Rydberg blockade on a triangulated polyhedron with 10 vertices, at detuning Δ = 1

Among 10 atoms, the blockaded pairs are the path 1–2–…–10, 1–4, 1–6, 1–10, 2–4, 2–10, 3–9, 3–10, 4–6, 4–9, 5–7, 5–9, 6–8, 6–10, 7–9, 8–10. No such pair may be doubly excited. In units of half the Rabi frequency, H = −Σ σˣᵢ − Δk on the allowed configurations, where k counts excited atoms and Δ = 1. Bound the lowest energy E₀.

Bounds, including those on Hψ/ψ, ⟨k⟩ and the cliques' levels, are rounded outwards (lower ones down, upper ones up). Widths come from the printed bounds.

Keeping the blockade only inside the cliques {1,4,6}, {2,3,10}, {5}, {7,8,9} enlarges the space, which can only lower the energy. Each clique is then a superatom whose drive grows as √size, with lowest level −(1 + √(1 + 4×3))/2 > −2.303 and −(1 + √(1 + 4×1))/2 > −1.619, so E₀ ≥ −3×2.303 − 1.619 = −8.528.

Off-diagonal elements are ≤ 0, so E₀ ≥ min Hψ/ψ for any ψ > 0 (Barta). The N(k) configurations with k excitations leave at most F(k) atoms free to be excited. Take ψ = 0.86ᵏ. Then Hψ/ψ (last column) is lowest for an excited set that leaves the most free:
k | N | such a set | its free atoms | F | −k/0.86 − k − 0.86F ≥
0 | 1 | {} | {1…10} | 10 | −8.6
1 | 10 | {1} | {3,5,7,8,9} | 5 | −6.47
2 | 21 | {1,3} | {5,7,8} | 3 | −6.91
3 | 8 | {1,3,5} | {8} | 1 | −7.35
4 | 1 | {1,3,5,8} | {} | 0 | −8.66
So this ψ gives E₀ ≥ −8.66. From above, ψ = 0.9ᵏ weights the rows by N×0.81ᵏ ≈ 1, 8.10, 13.8, 4.25, 0.430. The unrounded weights give ⟨k⟩ ≥ 1.819, so E₀ ≤ −(1 + 2/0.9)⟨k⟩ ≤ −5.86.

Now let ψ be any function of k. Barta gives E₀ ≥ −7.18 if every ratio r(k) = ψ(k+1)/ψ(k) has F(k)r(k) ≤ 7.18 − k − k/r(k−1). Rounding each down:
  r(0) = 7.18/10 → 0.718
  r(1) = (7.18 − 1 − 1/0.718)/5 → 0.957
  r(2) = (7.18 − 2 − 2/0.957)/3 → 1.03
  r(3) = (7.18 − 3 − 3/1.03)/1 → 1.267
and finally 7.18 − 4 − 4/1.267 ≈ 0.023 ≥ 0. This is a tridiagonal eigenproblem with squared off-diagonals (k+1)F(k) = 10, 10, 9, 4. Rayleigh's upper bound replaces F(k) by its mean (k+1)N(k+1)/N(k), giving 10, 2²×21/10 ≈ 8.40, 3²×8/21 ≈ 3.43, 4²×1/8 ≈ 2.00.

Or each excited atom brings its own factor:
atoms | neighbours | factor | true occupation ≈
1, 3, 5, 8 | 1: {2,4,6,10} | 1.04 | 0.64
2, 7 | 2: {1,3,4,10} | 0.62 | 0.03
4, 6, 9, 10 | 4: {1,2,3,5,6,9} | 0.62 | 0.01
Of the 41 configurations, none is worse than the first of these three:
  none excited, all free: −4×1.04 − 6×0.62 ≥ −7.880
  {1,3,5,8} excited, none free: −4 − 4/1.04 ≥ −7.847
  {2,6,9} excited, none free: −3 − 3/0.62 ≥ −7.839
So E₀ ≥ −7.880, against −8.66 with one factor.

Barta's and Rayleigh's bounds, each optimized separately, with parameters counted after symmetry and widths relative to the 2.5945 that driving provably gains below −4:
  ψ(k), from the two tridiagonal eigenvalues (4 parameters): [−7.1763, −6.0746], 42%
  a factor per excited atom (3 parameters): [−7.8561, −6.5793], 49%
  × a function of k (6 parameters): [−6.9529, −6.5878], 14%
  × a factor per free atom (9 parameters): [−6.6204, −6.5934], 1.0%
  × second-neighbour pair factors (13 parameters): [−6.5962, −6.5944], 0.069%
  eigenvector (all 41 configurations): [−6.5946, −6.5945]

Elsewhere ψ(k) gives [−2.02, −1.96] at Δ = −4, [−5.16, −4.50] at Δ = 0, [−9.99, −8.98] at Δ = 2 and [−80.21, −80.09] at Δ = 20. For large Δ the ends approach −4Δ − 4/Δ and −4Δ − 2.00/Δ.